Slowest relaxation of a stirred mixture of 3 species

N particles react by
2A ⇌ 2C, k = 1 forward, 1 back
A + B ⇌ A + C, k = 4 forward, 2 back
A + B ⇌ 2B, k = 1 forward, 2 back
A + B ⇌ 2C, k = 2 forward, 1 back
2B ⇌ 2C, k = 4 forward, 1 back
at rates k·nn′/N, or k·n(n − 1)/N for like reactants. Bound the master equation's least nonzero decay rate Δ, over all compositions, as N → ∞.

All bounds are rounded outwards (lower ones down, upper ones up). The percentage width comes from the printed bounds.

Write dp/dt = −Hp/N. Detailed balance holds at A:B:C = 2:1:2, so H is similar to a sum of positive terms hᵢⱼ, one for each pair of particles. Two particles: H = [[2,0,0,0,−2], [0,7,−2,−4,−2], [0,−4,2,0,0], [0,−1,0,12,−2], [−2,−2,0,−8,6]] on AA,AB,AC,BB,CC; and H = 0 on any other pair. So a pair term has norm at most 14.195.

Upper bounds. The fractions obey a′ = −2a² − 3ab + 2b² + 3c², b′ = −5ab + 2ac − 10b² + 3c², c′ = 2a² + 8ab − 2ac + 8b² − 6c². Near an equilibrium, linear observables are eigenfunctions up to an error of order 1/√N, so each nonzero eigenvalue x of the linearized dynamics is at least Δ. Its matrix is minus the Jacobian. For example, by composition A:B:C,
2:1:2 has [[11,2,−12], [1,30,−16], [−12,−32,28]]/5, x(5x² − 69x + 164) = 0, so Δ ≤ (69 − √1481)/10 ≤ 3.0517.

Lower bounds. H² sums products of pair terms that coincide (≥ 0), share one particle (T) or are disjoint (R ≥ 0). If T + tR ≥ κH for n particles and some fixed t, averaging over the n-subsets of N particles gives T + tR(n − 3)/(N − 3) ≥ κH(N − 2)/(n − 2). For large N the left side is at most H², so Δ ≥ κ/(n − 2). For n = 3, κ is the least generalized eigenvalue away from the zero mode. On the class of connected states on which H acts:
AAA,AAB,AAC,ABB,ABC,ACC,BBB,BBC,BCC,CCC: H = [[6,0,0,0,0,−2,0,0,0,0], [0,16,−4,−4,0,−2,0,0,−2,0], [0,−8,6,0,0,0,0,0,0,−6], [0,−2,0,26,−2,−2,−12,0,−2,0], [0,0,0,−8,9,−4,0,−4,0,−6], [−6,−4,0,−8,−4,10,0,0,0,0], [0,0,0,−2,0,0,36,0,−2,0], [0,0,0,0,−1,0,0,12,0,−6], [0,−2,0,−4,0,0,−24,0,6,0], [0,0,−2,0,−2,0,0,−8,0,18]], T = [[24,0,0,0,8,−16,0,0,0,0], [0,170,−52,−92,16,−26,48,0,−20,24], [0,−104,48,16,8,8,0,32,16,−96], [0,−46,4,454,−44,−26,−516,8,−18,12], [24,32,8,−176,52,−24,48,24,8,−84], [−48,−52,8,−104,−24,68,96,0,24,0], [0,4,0,−86,2,4,876,0,−46,0], [0,0,8,8,6,0,0,32,0,−72], [0,−20,8,−36,4,12,−552,0,36,0], [0,16,−32,16,−28,0,0,−96,0,216]], κ = −2.333
That proves nothing.

Lower bounds on Δ as n grows. Knabe's version uses only the n-particle gap ε and the pair term's norm, and the other columns are κ/(n − 2):
n | largest matrix | gap ε of H ≥ | Knabe (ε − 14.195)/(n − 2) | t = 0 | t = 1 | t = 100 | seconds
3 | 10 | 3.516 | none | fails (≈ −2.3) | fails (≈ −2.3) | fails (≈ −2.3) | 0.01
4 | 15 | 7.081 | none | fails (≈ −0.44) | 1.43 | 2.73 | 0.02
5 | 21 | 11.51 | none | 1.13 | 2.05 | 3.022 | 0.02
7 | 36 | 17.66 | 0.693 | 2.02 | 2.46 | 3.037 | 0.02
10 | 66 | 26.84 | 1.58 | 2.33 | 2.68 | 3.0438 | 0.03
15 | 136 | 42.11 | 2.14 | 2.35 | 2.82 | 3.0471 | 0.08
25 | 351 | 72.64 | 2.54 | 2.36 | 2.92 | 3.0491 | 0.7

So 3.0491 ≤ Δ ≤ 3.0517, a width of 0.085% of the upper bound. A worst state (uncertified) at n = 25, t = 100 has mean composition 41:20:39%, against 40:20:40% for the best equilibrium above.